# A lower bound for every wave function made of electron pairs in fixed orbitals: 6 electrons in 5 orbitals of oxirene with its C2–H5 bond stretched to 1.45 Å

Oxirene (C₂H₂O, SMILES C1=CO1, with its heavy atoms numbered from the left), with its C2–H5 bond stretched from 1.06 to 1.45 Å. Bond lengths in Å: C1–C2 1.27. We keep 6 electrons in 5 delocalized RHF/def2-SVP orbitals, named by their main parts, and freeze the other 16. Filled in the mean field: 1 = σ(C1–C2) − s(O), 2 = σ(C1–C2) + s(O), 3 = σ(C2–H5). Empty: 4 = σ*(C2–H5), 5 = σ*(C1–C2). Only h_pp and the Coulomb and exchange integrals are kept, as no others matter below.

H = Σ h_pq E_pq + ½ Σ (pq|rs) (E_pq E_rs − δ_qr E_ps), where E_pq = a†_p↑ a_q↑ + a†_p↓ a_q↓. It is defined by these rounded integrals, in units of 10 millihartree, with h_pq = h_qp and (pq|rs) = (qp|rs) = (rs|pq). Any others are zero.
h11 = −293, h22 = −279, h33 = −243, h44 = −188, h55 = −165
(11|11) = 56, (11|22) = 48, (11|33) = 36, (11|44) = 34, (11|55) = 56, (22|22) = 61, (22|33) = 28, (22|44) = 27, (22|55) = 38, (33|33) = 57, (33|44) = 54, (33|55) = 42, (44|44) = 56, (44|55) = 40, (55|55) = 66
(12|12) = 20, (13|13) = 4, (14|14) = 2, (15|15) = 9, (23|23) = 1, (24|24) = 1, (25|25) = 3, (34|34) = 14, (35|35) = 4, (45|45) = 5

Proved bounds are rounded outwards, the gaps between them come from the printed numbers, and a number after “at most” is rounded up. Means, estimates and other approximate numbers below are rounded one at a time, so a list of them can miss its exact total in the last digit, and one that shows as zero may just be small.

Let E be the lowest energy of 6 electrons among states in which each of these orbitals is either empty or doubly occupied (seniority zero). They include perfect pairing, the antisymmetrized geminal power and pair coupled cluster in these orbitals, so a lower bound on E limits the expectation value of H in any of those wave functions.

## Pairs as hard-core bosons

Let b_p = a_p↓ a_p↑ and N_p = b_p†b_p, which is 0 or 1. The b of different orbitals commute, and b_p b_p† = 1 − N_p. On these states
H = Σ_p (2 h_pp + (pp|pp)) N_p + Σ_{p<q} (4 (pp|qq) − 2 K_pq) N_p N_q + Σ_{p<q} K_pq (b_p†b_q + b_q†b_p),
with K_pq = (pq|pq). Count departures from the mean-field state Φ by x_i = 1 − N_i for its filled orbitals and x_a = N_a for its empty ones. Then the first two sums are
D = −1058 + 242 x1 + 235 x2 + 183 x3 + 106 x4 + 248 x5 + 152 x1x2 + 136 x1x3 − 132 x1x4 − 206 x1x5 + 110 x2x3 − 106 x2x4 − 146 x2x5 − 188 x3x4 − 160 x3x5 + 150 x4x5

## A trial state

Moving a pair from i to a raises D by some Δ. If that were the only excitation, it would have the amplitude −t, with t = K/(Δ/2 + √(Δ²/4 + K²)), and would lower the energy by K t. These are the main ones.

| i → a | K | Δ | t | K t |
| --- | --- | --- | --- | --- |
| 1 → 4 | 2 | 216 | 0.009 | 0.02 |
| 1 → 5 | 9 | 284 | 0.03166 | 0.28 |
| 2 → 4 | 1 | 235 | 0.004 | 0.00 |
| 2 → 5 | 3 | 337 | 0.009 | 0.03 |
| 3 → 4 | 14 | 101 | 0.136 | 1.90 |
| 3 → 5 | 4 | 271 | 0.015 | 0.06 |

Tuning the amplitudes numerically for the lowest energy gives
ψ = exp(−0.01 b4†b1 − 0.03 b5†b1 − 0.01 b5†b2 − 0.14 b4†b3 − 0.01 b5†b3) Φ.
Summing exactly over its 9 configurations gives ⟨x⟩ ≈ (0.001, 0.000, 0.019, 0.019, 0.001). D has the mean −1055.721 and the hops −4.519, both rounded up, so E ≤ −1060.24.

## A nearly linear bound on D

The squares will need a positive multiple of each x, so first get rid of most of D's products. They are large, but they are nearly those of the square of the total charge. With y_i = −x_i and y_a = x_a, the sum Σ y is zero, so we may subtract (Σ λ_p y_p)(Σ y). That takes λ_p + λ_q from the coefficient of each y_p y_q, and λ_p from that of x_p, as x² = x. If every y_p y_q had the same coefficient, taking each λ to be half of it would remove them all. In general we tune the λ numerically for the best final bound, together with the bounds on the products that remain. That tuning allows the square of any combination of the b, or of the b†, and not only the simpler squares in the next section. Tuning the λ, with general squares and nothing rounded, reaches a lower bound of about −1060.27 (computed, not proved). With
λ = (74, 48, 62, 58, 98),
D = −1058 + 168 x1 + 187 x2 + 121 x3 + 48 x4 + 150 x5 + 30 x1x2 − 34 x1x5 − 68 x3x4 − 6 x4x5
Drop the positive products. Bound each negative one by its own x, using x_p (1 − x_q) ≥ 0:
−34 x1x5 ≥ −34 x1, −68 x3x4 ≥ −68 x4, −6 x4x5 ≥ −6 x5
That leaves
D ≥ −1058 + 134 x1 + 187 x2 + 121 x3 − 20 x4 + 144 x5

## Squares that vanish to first order

To first order in its amplitudes, a state like ψ is annihilated by B_i = b_i† + Σ_a t_ia b_a† and by B_a = b_a + Σ_i t_ia b_i. Subtract Σ z_p B_p†B_p from H. That removes the hop between i and a exactly if t_ia = K_ia/(z_i + z_a). The squares of the B also contain z_p x_p + r_p (1 − x_p), where r_p = Σ_q z_q t_pq², which we round up, and the r are what lowers the bound. A hop c between two filled or two empty orbitals becomes a square when |c| (x_p + x_q) is added, so that is taken from the x too. The z should be as large as all this allows. Subtracting μ Σ y trades the filled orbitals' coefficients against the empty ones'. The numerically tuned value μ = −67 leaves room for
z = (43.6, 99.1, 50.3, 43.2, 206.2)
B1 = b1† + (2/86.8) b4† + (9/249.8) b5†
B2 = b2† + (1/142.3) b4† + (3/305.3) b5†
B3 = b3† + (14/93.5) b4† + (4/256.5) b5†
B4 = b4 + (2/86.8) b1 + (1/142.3) b2 + (14/93.5) b3
B5 = b5 + (9/249.8) b1 + (3/305.3) b2 + (4/256.5) b3

The squares' cross terms also change the hops between two filled or two empty orbitals, to c = K_pq − Σ_s z_s t_ps t_qs. The table below adds up their unrounded sizes for each orbital, and rounds up. The c are about
19.92 for 1–2, 3.74 for 1–3, 0.92 for 2–3, 4.84 for 4–5

| orbital | coefficient of x, with μ | z | r | sizes of its leftover hops | what is left |
| --- | --- | --- | --- | --- | --- |
| 1 | 67 | 43.6 | 0.291 | 23.66 | 0.031 |
| 2 | 120 | 99.1 | 0.023 | 20.85 | 0.073 |
| 3 | 54 | 50.3 | 1.019 | 4.66 | 0.059 |
| 4 | 47 | 43.2 | 1.156 | 4.84 | 0.116 |
| 5 | 211 | 206.2 | 0.079 | 4.84 | 0.039 |

No leftover is negative. Hence E ≥ −1058 − 0.291 − 0.023 − 1.019 − 1.156 − 0.079 = −1060.568.

The lower bound is at most 0.33 below the upper bound. Evaluating each nonnegative part in ψ shows where that slack lies.

| part | slack |
| --- | --- |
| the squares for the filled orbitals | 0.02 |
| the squares for the empty orbitals | 0.03 |
| the squares for the leftover hops | 0.26 |
| the products that were dropped or bounded | 0.02 |
| the leftover terms in x, and rounding | 0.01 |
| rounding of the total and of the rows above | −0.01 |

## Putting the other hops to work

A hop K between two filled or two empty orbitals was paid for by the plain square of b_p + b_q or its adjoint, which doesn't vanish on ψ. Use the square of B_p + B_q instead. It pays for part of the main hops as well, and should win back up to about K Σ_s (t_ps + t_qs)².

| hop | K | estimated gain |
| --- | --- | --- |
| 1–2 | 20 | 0.06 |
| 1–3 | 4 | 0.13 |
| 2–3 | 1 | 0.03 |
| 4–5 | 5 | 0.16 |

Do this for 1–2, 1–3, 2–3 and 4–5. So subtract Σ Z_pq B_p†B_q, where the matrix Z has z on its diagonal and these K off it, and is positive definite. The amplitudes must now solve Σ_j Z_ij t_ja + Σ_b t_ib Z_ba = K_ia, and r_p = Σ t_pq Z_qs t_sp. With μ = −71, take
z = (62.9, 115.8, 50.7, 51.7, 214.9)
B1 = b1† + 0.0107 b4† + 0.0315 b5†
B2 = b2† + 0.0037 b4† + 0.0071 b5†
B3 = b3† + 0.1357 b4† + 0.012 b5†
B4 = b4 + 0.0107 b1 + 0.0037 b2 + 0.1357 b3
B5 = b5 + 0.0315 b1 + 0.0071 b2 + 0.012 b3

The squares' cross terms also change the hops between two filled or two empty orbitals, to c = K_pq − Z_pq − Σ t_ps Z_su t_uq. The table below adds up their unrounded sizes for each orbital, and rounds up. The c are about
−0.05 for 1–2, −0.18 for 1–3, −0.05 for 2–3, −0.13 for 4–5

| orbital | coefficient of x, with μ | z | r | sizes of its leftover hops | what is left |
| --- | --- | --- | --- | --- | --- |
| 1 | 63 | 62.9 | 0.223 | 0.23 | 0.093 |
| 2 | 116 | 115.8 | 0.012 | 0.11 | 0.102 |
| 3 | 50 | 50.7 | 1 | 0.23 | 0.07 |
| 4 | 51 | 51.7 | 0.957 | 0.13 | 0.127 |
| 5 | 215 | 214.9 | 0.088 | 0.13 | 0.058 |

No leftover is negative. Rounding the amplitudes leaves hops between filled and empty orbitals whose sizes add up to at most 0.024. Hence E ≥ −1058 − 0.223 − 0.012 − 1 − 0.957 − 0.088 − 0.024 = −1060.304.

The lower bound is at most 0.07 below the upper bound. Evaluating each nonnegative part in ψ shows where that slack lies.

| part | slack |
| --- | --- |
| the squares for the filled orbitals | 0.00 |
| the squares for the empty orbitals | 0.01 |
| the squares for the leftover hops | 0.01 |
| the products that were dropped or bounded | 0.02 |
| the leftover terms in x, and rounding | 0.03 |

## Result

So, rounding outwards, −1060.31 ≤ E ≤ −1060.24 is proved for this Hamiltonian. The window is 0.07 wide (about 0.70 millihartree), against the 2.24 by which the upper bound lies below the mean-field determinant. Diagonalizing in floating point gives E ≈ −1060.25, which isn't part of the proof.

# The same method for the π electrons of para-benzyne with its C6–H10 bond stretched to 1.55 Å

para-benzyne (C₆H₄, SMILES [c]1cc[c]cc1, with its heavy atoms numbered from the left), with its C6–H10 bond stretched from 1.08 to 1.55 Å. Bond lengths in Å: C1–C2, C3–C4, C4–C5, C1–C6 1.34; C2–C3, C5–C6 1.45. We keep 6 electrons in 6 delocalized RHF/6-31G orbitals, named by their main parts, and freeze the other 34. Filled in the mean field: 1 = p(C1) + p(C2) + p(C3) + p(C4) + p(C5) + p(C6), 2 = p(C1) + p(C2) − p(C3) − p(C4) − p(C5) + p(C6), 3 = p(C2) + p(C3) − p(C5) − p(C6). Empty: 4 = p(C2) − p(C3) + p(C5) − p(C6), 5 = p(C1) − p(C2) − p(C3) + p(C4) − p(C5) − p(C6), 6 = p(C1) − p(C2) + p(C3) − p(C4) + p(C5) − p(C6). Only h_pp and the Coulomb and exchange integrals are kept, as no others matter below.

H = Σ h_pq E_pq + ½ Σ (pq|rs) (E_pq E_rs − δ_qr E_ps), where E_pq = a†_p↑ a_q↑ + a†_p↓ a_q↓. It is defined by these rounded integrals, in units of 10 millihartree, with h_pq = h_qp and (pq|rs) = (qp|rs) = (rs|pq). Any others are zero.
h11 = −188, h22 = −174, h33 = −173, h44 = −152, h55 = −147, h66 = −131
(11|11) = 31, (11|22) = 31, (11|33) = 30, (11|44) = 31, (11|55) = 31, (11|66) = 32, (22|22) = 32, (22|33) = 28, (22|44) = 29, (22|55) = 33, (22|66) = 32, (33|33) = 32, (33|44) = 33, (33|55) = 29, (33|66) = 31, (44|44) = 35, (44|55) = 30, (44|66) = 33, (55|55) = 35, (55|66) = 34, (66|66) = 34
(12|12) = 9, (13|13) = 9, (14|14) = 5, (15|15) = 5, (16|16) = 4, (23|23) = 3, (24|24) = 6, (25|25) = 8, (26|26) = 5, (34|34) = 8, (35|35) = 5, (36|36) = 4, (45|45) = 3, (46|46) = 10, (56|56) = 12

Let E be the lowest energy of 6 electrons among states in which each of these orbitals is either empty or doubly occupied (seniority zero).

## Pairs as hard-core bosons

On these states
H = Σ_p (2 h_pp + (pp|pp)) N_p + Σ_{p<q} (4 (pp|qq) − 2 K_pq) N_p N_q + Σ_{p<q} K_pq (b_p†b_q + b_q†b_p),
with K_pq = (pq|pq). Count departures from the mean-field state Φ by x_i = 1 − N_i for its filled orbitals and x_a = N_a for its empty ones. Then the first two sums are
D = −661 + 137 x1 + 104 x2 + 106 x3 + 65 x4 + 77 x5 + 126 x6 + 106 x1x2 + 102 x1x3 − 114 x1x4 − 114 x1x5 − 120 x1x6 + 106 x2x3 − 104 x2x4 − 116 x2x5 − 118 x2x6 − 116 x3x4 − 106 x3x5 − 116 x3x6 + 114 x4x5 + 112 x4x6 + 112 x5x6

## A trial state

| i → a | K | Δ | t | K t |
| --- | --- | --- | --- | --- |
| 1 → 4 | 5 | 88 | 0.0566 | 0.28 |
| 1 → 5 | 5 | 100 | 0.050 | 0.25 |
| 1 → 6 | 4 | 143 | 0.028 | 0.11 |
| 2 → 4 | 6 | 65 | 0.092 | 0.55 |
| 2 → 5 | 8 | 65 | 0.121 | 0.97 |
| 2 → 6 | 5 | 112 | 0.0446 | 0.22 |
| 3 → 4 | 8 | 55 | 0.143 | 1.14 |
| 3 → 5 | 5 | 77 | 0.0647 | 0.32 |
| 3 → 6 | 4 | 116 | 0.034 | 0.14 |

Tuning the amplitudes numerically for the lowest energy gives
ψ = exp(−0.03 b4†b1 − 0.03 b5†b1 − 0.02 b6†b1 − 0.07 b4†b2 − 0.11 b5†b2 − 0.03 b6†b2 − 0.13 b4†b3 − 0.05 b5†b3 − 0.02 b6†b3) Φ.
Summing exactly over its 20 configurations gives ⟨x⟩ ≈ (0.002, 0.018, 0.019, 0.022, 0.015, 0.002). D has the mean −658.4401 and the hops −5.6999, both rounded up, so E ≤ −664.14.

## A nearly linear bound on D

With y_i = −x_i and y_a = x_a, the sum Σ y is zero, so we may subtract (Σ λ_p y_p)(Σ y). Tuning the λ, with general squares and nothing rounded, reaches a lower bound of about −664.28 (computed, not proved). With
λ = (51, 55, 51, 53, 61, 63),
D = −661 + 86 x1 + 49 x2 + 55 x3 + 12 x4 + 16 x5 + 63 x6 − 10 x1x4 − 2 x1x5 − 6 x1x6 + 4 x2x4 − 12 x3x4 + 6 x3x5 − 2 x3x6 − 4 x4x6 − 12 x5x6
Keep each positive product k_ia x_i x_a whose filled and empty orbitals are joined by a hop, and drop the other positive products. Bound each negative one by its own x, using x_p (1 − x_q) ≥ 0:
−10 x1x4 ≥ −10 x1, −2 x1x5 ≥ −2 x1, −6 x1x6 ≥ −6 x6, −12 x3x4 ≥ −12 x3, −2 x3x6 ≥ −2 x6, −4 x4x6 ≥ −4 x6, −12 x5x6 ≥ −12 x6
That leaves
D ≥ −661 + 74 x1 + 49 x2 + 43 x3 + 12 x4 + 16 x5 + 39 x6 + 4 x2x4 + 6 x3x5

## Squares that vanish to first order

Subtract Σ z_p B_p†B_p from H. Subtract the square of b_i†b_a + t_ia too, with the weight k_ia, which uses up a kept product and costs k_ia t_ia². That removes the hop between i and a exactly if t_ia = K_ia/(z_i + z_a + k_ia). The numerically tuned value μ = −16 leaves room for
z = (41.6, 23.9, 18.1, 18.5, 20.2, 34.8)
B1 = b1† + (5/60.1) b4† + (5/61.8) b5† + (4/76.4) b6†
B2 = b2† + (6/46.4) b4† + (8/44.1) b5† + (5/58.7) b6†
B3 = b3† + (8/36.6) b4† + (5/44.3) b5† + (4/52.9) b6†
B4 = b4 + (5/60.1) b1 + (6/46.4) b2 + (8/36.6) b3
B5 = b5 + (5/61.8) b1 + (8/44.1) b2 + (5/44.3) b3
B6 = b6 + (4/76.4) b1 + (5/58.7) b2 + (4/52.9) b3

The squares' cross terms also change the hops between two filled or two empty orbitals, to c = K_pq − Σ_s z_s t_ps t_qs. The table below adds up their unrounded sizes for each orbital, and rounds up. The c are about
8.35 for 1–2, 8.34 for 1–3, 1.84 for 2–3, 1.71 for 4–5, 9.26 for 4–6, 11.30 for 5–6

| orbital | coefficient of x, with μ | z | r | sizes of its leftover hops | what is left |
| --- | --- | --- | --- | --- | --- |
| 1 | 58 | 41.6 | 0.356 | 16.7 | 0.056 |
| 2 | 33 | 23.9 | 1.227 | 10.19 | 0.137 |
| 3 | 27 | 18.1 | 1.341 | 10.19 | 0.051 |
| 4 | 28 | 18.5 | 1.553 | 10.97 | 0.083 |
| 5 | 32 | 20.2 | 1.29 | 13.02 | 0.07 |
| 6 | 55 | 34.8 | 0.391 | 20.56 | 0.031 |

No leftover is negative. The terms k t² add up to at most 0.144. Hence E ≥ −661 − 0.356 − 1.227 − 1.341 − 1.553 − 1.29 − 0.391 − 0.144 = −667.302.

The lower bound is at most 3.17 below the upper bound.

| part | slack |
| --- | --- |
| the squares for the filled orbitals | 0.85 |
| the squares for the empty orbitals | 0.78 |
| the squares for the leftover hops | 1.39 |
| the squares of the b_i†b_a + t | 0.04 |
| the products that were dropped or bounded | 0.09 |
| the leftover terms in x, and rounding | 0.01 |
| rounding of the total and of the rows above | 0.01 |

## Putting the other hops to work

A hop K between two filled or two empty orbitals was paid for by the plain square of b_p + b_q or its adjoint, which doesn't vanish on ψ. Use the square of B_p + B_q instead.

| hop | K | estimated gain |
| --- | --- | --- |
| 1–2 | 9 | 1.20 |
| 1–3 | 9 | 1.30 |
| 2–3 | 3 | 0.70 |
| 4–5 | 3 | 0.70 |
| 4–6 | 10 | 1.51 |
| 5–6 | 12 | 1.49 |

Do this for 1–2, 1–3, 2–3, 4–5, 4–6 and 5–6. So subtract Σ Z_pq B_p†B_q, where the matrix Z has z on its diagonal and these K off it, and is positive definite. The amplitudes must now solve Σ_j Z_ij t_ja + Σ_b t_ib Z_ba + k_ia t_ia = K_ia, and r_p = Σ t_pq Z_qs t_sp. With μ = −15, take
z = (58.5, 33.7, 27.7, 26.8, 30.6, 53.5)
B1 = b1† + 0.0331 b4† + 0.0349 b5† + 0.0249 b6†
B2 = b2† + 0.0725 b4† + 0.1077 b5† + 0.0309 b6†
B3 = b3† + 0.1303 b4† + 0.0579 b5† + 0.0208 b6†
B4 = b4 + 0.0331 b1 + 0.0725 b2 + 0.1303 b3
B5 = b5 + 0.0349 b1 + 0.1077 b2 + 0.0579 b3
B6 = b6 + 0.0249 b1 + 0.0309 b2 + 0.0208 b3

The squares' cross terms also change the hops between two filled or two empty orbitals, to c = K_pq − Z_pq − Σ t_ps Z_su t_uq. The table below adds up their unrounded sizes for each orbital, and rounds up. The c are about
−0.31 for 1–2, −0.29 for 1–3, −0.64 for 2–3, −0.71 for 4–5, −0.28 for 4–6, −0.26 for 5–6

| orbital | coefficient of x, with μ | z | r | sizes of its leftover hops | what is left |
| --- | --- | --- | --- | --- | --- |
| 1 | 59 | 58.5 | 0.145 | 0.61 | 0.035 |
| 2 | 34 | 33.7 | 0.719 | 0.95 | 0.069 |
| 3 | 28 | 27.7 | 0.71 | 0.93 | 0.08 |
| 4 | 27 | 26.8 | 0.89 | 0.99 | 0.1 |
| 5 | 31 | 30.6 | 0.697 | 0.97 | 0.127 |
| 6 | 54 | 53.5 | 0.108 | 0.54 | 0.068 |

No leftover is negative. Rounding the amplitudes leaves hops between filled and empty orbitals whose sizes add up to at most 0.02. The terms k t² add up to at most 0.042. Hence E ≥ −661 − 0.145 − 0.719 − 0.71 − 0.89 − 0.697 − 0.108 − 0.02 − 0.042 = −664.331.

The lower bound is at most 0.20 below the upper bound.

| part | slack |
| --- | --- |
| the squares for the filled orbitals | 0.02 |
| the squares for the empty orbitals | 0.02 |
| the squares for the leftover hops | 0.02 |
| the squares of the b_i†b_a + t | 0.00 |
| the products that were dropped or bounded | 0.09 |
| the leftover terms in x, and rounding | 0.03 |
| rounding of the total and of the rows above | 0.02 |

## Testing a natural-orbital functional

Piris's functional PNOF7 prescribes the means of x_p x_q and b_p†b_q directly, without a wave function. Pair the orbitals as 2–5 and 3–4, and let φ_p = √(⟨x_p⟩(1 − ⟨x_p⟩)). The two orbitals of a pair are excited together, with ⟨b_i†b_a⟩ = −φ_i. Orbitals of different pairs are excited independently, and yet have ⟨b_p†b_q⟩ = −φ_p φ_q. With ⟨x⟩ = 0.026 and 0.034 for the pairs, which is near its minimum, and 0 for any other orbital, its energy is about −663.86. That is above the proved bound, so this test doesn't rule these means out. We paired only orbitals whose t in the first table is over 0.05, and more pairs could lower that energy.

## Result

So, rounding outwards, −664.34 ≤ E ≤ −664.14 is proved for this Hamiltonian. The window is 0.20 wide (about 2.0 millihartree), against the 3.14 by which the upper bound lies below the mean-field determinant. Diagonalizing in floating point gives E ≈ −664.15, which isn't part of the proof.

# The same method for the out-of-plane π electrons of para-benzyne with its C6–H10 bond stretched to 2.75 Å

para-benzyne (C₆H₄, SMILES [c]1cc[c]cc1, with its heavy atoms numbered from the left), with its C6–H10 bond stretched from 1.08 to 2.75 Å. Bond lengths in Å: C1–C2, C3–C4, C4–C5, C1–C6 1.34; C2–C3, C5–C6 1.45. We keep 6 electrons in 6 delocalized RHF/6-31G orbitals, named by their main parts, and freeze the other 34. Filled in the mean field: 1 = p(C1) + p(C2) + p(C3) + p(C4) + p(C5) + p(C6), 2 = p(C1) + p(C2) − p(C4) − p(C5) + p(C6), 3 = p(C2) + p(C3) − p(C5) − p(C6). Empty: 4 = p(C2) − p(C3) + p(C5) − p(C6), 5 = p(C1) − p(C2) − p(C3) + p(C4) − p(C5) − p(C6), 6 = p(C1) − p(C2) + p(C3) − p(C4) + p(C5) − p(C6). Only h_pp and the Coulomb and exchange integrals are kept, as no others matter below.

H = Σ h_pq E_pq + ½ Σ (pq|rs) (E_pq E_rs − δ_qr E_ps), where E_pq = a†_p↑ a_q↑ + a†_p↓ a_q↓. It is defined by these rounded integrals, in units of 10 millihartree, with h_pq = h_qp and (pq|rs) = (qp|rs) = (rs|pq). Any others are zero.
h11 = −190, h22 = −176, h33 = −174, h44 = −153, h55 = −149, h66 = −132
(11|11) = 32, (11|22) = 30, (11|33) = 30, (11|44) = 31, (11|55) = 32, (11|66) = 31, (22|22) = 33, (22|33) = 28, (22|44) = 30, (22|55) = 33, (22|66) = 32, (33|33) = 32, (33|44) = 33, (33|55) = 29, (33|66) = 31, (44|44) = 35, (44|55) = 30, (44|66) = 33, (55|55) = 35, (55|66) = 33, (66|66) = 34
(12|12) = 9, (13|13) = 9, (14|14) = 5, (15|15) = 5, (16|16) = 3, (23|23) = 3, (24|24) = 6, (25|25) = 7, (26|26) = 5, (34|34) = 8, (35|35) = 5, (36|36) = 4, (45|45) = 3, (46|46) = 10, (56|56) = 11

Let E be the lowest energy of 6 electrons among states in which each of these orbitals is either empty or doubly occupied (seniority zero).

## Pairs as hard-core bosons

On these states
H = Σ_p (2 h_pp + (pp|pp)) N_p + Σ_{p<q} (4 (pp|qq) − 2 K_pq) N_p N_q + Σ_{p<q} K_pq (b_p†b_q + b_q†b_p),
with K_pq = (pq|pq). Count departures from the mean-field state Φ by x_i = 1 − N_i for its filled orbitals and x_a = N_a for its empty ones. Then the first two sums are
D = −673 + 144 x1 + 111 x2 + 108 x3 + 67 x4 + 79 x5 + 122 x6 + 102 x1x2 + 102 x1x3 − 114 x1x4 − 118 x1x5 − 118 x1x6 + 106 x2x3 − 108 x2x4 − 118 x2x5 − 118 x2x6 − 116 x3x4 − 106 x3x5 − 116 x3x6 + 114 x4x5 + 112 x4x6 + 110 x5x6

## A trial state

| i → a | K | Δ | t | K t |
| --- | --- | --- | --- | --- |
| 1 → 4 | 5 | 97 | 0.051 | 0.26 |
| 1 → 5 | 5 | 105 | 0.048 | 0.24 |
| 1 → 6 | 3 | 148 | 0.020 | 0.06 |
| 2 → 4 | 6 | 70 | 0.085 | 0.51 |
| 2 → 5 | 7 | 72 | 0.096 | 0.67 |
| 2 → 6 | 5 | 115 | 0.043 | 0.22 |
| 3 → 4 | 8 | 59 | 0.1332 | 1.07 |
| 3 → 5 | 5 | 81 | 0.061 | 0.31 |
| 3 → 6 | 4 | 114 | 0.035 | 0.14 |

Tuning the amplitudes numerically for the lowest energy gives
ψ = exp(−0.03 b4†b1 − 0.03 b5†b1 − 0.01 b6†b1 − 0.07 b4†b2 − 0.08 b5†b2 − 0.03 b6†b2 − 0.12 b4†b3 − 0.05 b5†b3 − 0.02 b6†b3) Φ.
Summing exactly over its 20 configurations gives ⟨x⟩ ≈ (0.002, 0.012, 0.017, 0.020, 0.010, 0.001). D has the mean −670.828 and the hops −4.929, both rounded up, so E ≤ −675.75.

## A nearly linear bound on D

With y_i = −x_i and y_a = x_a, the sum Σ y is zero, so we may subtract (Σ λ_p y_p)(Σ y). Tuning the λ, with general squares and nothing rounded, reaches a lower bound of about −675.91 (computed, not proved). With
λ = (51, 55, 51, 53, 61, 63),
D = −673 + 93 x1 + 56 x2 + 57 x3 + 14 x4 + 18 x5 + 59 x6 − 4 x1x2 − 10 x1x4 − 6 x1x5 − 4 x1x6 − 2 x2x5 − 12 x3x4 + 6 x3x5 − 2 x3x6 − 4 x4x6 − 14 x5x6
Keep each positive product k_ia x_i x_a whose filled and empty orbitals are joined by a hop, and drop the other positive products. Bound each negative one by its own x, using x_p (1 − x_q) ≥ 0:
−4 x1x2 ≥ −4 x1, −10 x1x4 ≥ −10 x1, −6 x1x5 ≥ −6 x1, −4 x1x6 ≥ −4 x6, −2 x2x5 ≥ −2 x5, −12 x3x4 ≥ −12 x3, −2 x3x6 ≥ −2 x6, −4 x4x6 ≥ −4 x6, −14 x5x6 ≥ −14 x6
That leaves
D ≥ −673 + 73 x1 + 56 x2 + 45 x3 + 14 x4 + 16 x5 + 35 x6 + 6 x3x5

## Squares that vanish to first order

Subtract Σ z_p B_p†B_p from H. Subtract the square of b_i†b_a + t_ia too, with the weight k_ia, which uses up a kept product and costs k_ia t_ia². That removes the hop between i and a exactly if t_ia = K_ia/(z_i + z_a + k_ia). The numerically tuned value μ = −16 leaves room for
z = (40.4, 30.3, 19.8, 20.3, 20.8, 31.7)
B1 = b1† + (5/60.7) b4† + (5/61.2) b5† + (3/72.1) b6†
B2 = b2† + (6/50.6) b4† + (7/51.1) b5† + (5/62) b6†
B3 = b3† + (8/40.1) b4† + (5/46.6) b5† + (4/51.5) b6†
B4 = b4 + (5/60.7) b1 + (6/50.6) b2 + (8/40.1) b3
B5 = b5 + (5/61.2) b1 + (7/51.1) b2 + (5/46.6) b3
B6 = b6 + (3/72.1) b1 + (5/62) b2 + (4/51.5) b3

The squares' cross terms also change the hops between two filled or two empty orbitals, to c = K_pq − Σ_s z_s t_ps t_qs. The table below adds up their unrounded sizes for each orbital, and rounds up. The c are about
8.46 for 1–2, 8.38 for 1–3, 2.02 for 2–3, 1.81 for 4–5, 9.26 for 4–6, 10.36 for 5–6

| orbital | coefficient of x, with μ | z | r | sizes of its leftover hops | what is left |
| --- | --- | --- | --- | --- | --- |
| 1 | 57 | 40.4 | 0.332 | 16.85 | 0.082 |
| 2 | 40 | 30.3 | 0.882 | 10.48 | 0.102 |
| 3 | 29 | 19.8 | 1.239 | 10.4 | 0.039 |
| 4 | 30 | 20.3 | 1.489 | 11.08 | 0.109 |
| 5 | 32 | 20.8 | 1.067 | 12.18 | 0.087 |
| 6 | 51 | 31.7 | 0.387 | 19.63 | 0.057 |

No leftover is negative. The terms k t² add up to at most 0.07. Hence E ≥ −673 − 0.332 − 0.882 − 1.239 − 1.489 − 1.067 − 0.387 − 0.07 = −678.466.

The lower bound is at most 2.72 below the upper bound.

| part | slack |
| --- | --- |
| the squares for the filled orbitals | 0.79 |
| the squares for the empty orbitals | 0.67 |
| the squares for the leftover hops | 1.13 |
| the squares of the b_i†b_a + t | 0.02 |
| the products that were dropped or bounded | 0.10 |
| the leftover terms in x, and rounding | 0.01 |

## Putting the other hops to work

A hop K between two filled or two empty orbitals was paid for by the plain square of b_p + b_q or its adjoint, which doesn't vanish on ψ. Use the square of B_p + B_q instead.

| hop | K | estimated gain |
| --- | --- | --- |
| 1–2 | 9 | 0.93 |
| 1–3 | 9 | 1.16 |
| 2–3 | 3 | 0.56 |
| 4–5 | 3 | 0.56 |
| 4–6 | 10 | 1.32 |
| 5–6 | 11 | 1.06 |

Do this for 1–2, 1–3, 2–3, 4–5, 4–6 and 5–6. So subtract Σ Z_pq B_p†B_q, where the matrix Z has z on its diagonal and these K off it, and is positive definite. The amplitudes must now solve Σ_j Z_ij t_ja + Σ_b t_ib Z_ba + k_ia t_ia = K_ia, and r_p = Σ t_pq Z_qs t_sp. With μ = −15, take
z = (57.5, 40.6, 29.8, 28.8, 30.6, 49.5)
B1 = b1† + 0.0351 b4† + 0.0394 b5† + 0.0157 b6†
B2 = b2† + 0.068 b4† + 0.0826 b5† + 0.0355 b6†
B3 = b3† + 0.1206 b4† + 0.0568 b5† + 0.0242 b6†
B4 = b4 + 0.0351 b1 + 0.068 b2 + 0.1206 b3
B5 = b5 + 0.0394 b1 + 0.0826 b2 + 0.0568 b3
B6 = b6 + 0.0157 b1 + 0.0355 b2 + 0.0242 b3

The squares' cross terms also change the hops between two filled or two empty orbitals, to c = K_pq − Z_pq − Σ t_ps Z_su t_uq. The table below adds up their unrounded sizes for each orbital, and rounds up. The c are about
−0.27 for 1–2, −0.28 for 1–3, −0.57 for 2–3, −0.66 for 4–5, −0.28 for 4–6, −0.25 for 5–6

| orbital | coefficient of x, with μ | z | r | sizes of its leftover hops | what is left |
| --- | --- | --- | --- | --- | --- |
| 1 | 58 | 57.5 | 0.129 | 0.55 | 0.079 |
| 2 | 41 | 40.6 | 0.551 | 0.84 | 0.111 |
| 3 | 30 | 29.8 | 0.677 | 0.85 | 0.027 |
| 4 | 29 | 28.8 | 0.861 | 0.95 | 0.111 |
| 5 | 31 | 30.6 | 0.59 | 0.92 | 0.07 |
| 6 | 50 | 49.5 | 0.105 | 0.53 | 0.075 |

No leftover is negative. Rounding the amplitudes leaves hops between filled and empty orbitals whose sizes add up to at most 0.014. The terms k t² add up to at most 0.02. Hence E ≥ −673 − 0.129 − 0.551 − 0.677 − 0.861 − 0.59 − 0.105 − 0.014 − 0.02 = −675.947.

The lower bound is at most 0.20 below the upper bound.

| part | slack |
| --- | --- |
| the squares for the filled orbitals | 0.03 |
| the squares for the empty orbitals | 0.03 |
| the squares for the leftover hops | 0.01 |
| the squares of the b_i†b_a + t | 0.00 |
| the products that were dropped or bounded | 0.10 |
| the leftover terms in x, and rounding | 0.02 |
| rounding of the total and of the rows above | 0.01 |

## Testing a natural-orbital functional

Piris's functional PNOF7 prescribes the means of x_p x_q and b_p†b_q directly, without a wave function. Pair the orbitals as 2–5 and 3–4, and let φ_p = √(⟨x_p⟩(1 − ⟨x_p⟩)). With ⟨x⟩ = 0.017 and 0.027 for the pairs, which is near its minimum, and 0 for any other orbital, its energy is about −675.30. That is above the proved bound, so this test doesn't rule these means out. We paired only orbitals whose t in the first table is over 0.05, and more pairs could lower that energy.

## Result

So, rounding outwards, −675.95 ≤ E ≤ −675.75 is proved for this Hamiltonian. The window is 0.20 wide (about 2.0 millihartree), against the 2.75 by which the upper bound lies below the mean-field determinant. Diagonalizing in floating point gives E ≈ −675.77, which isn't part of the proof.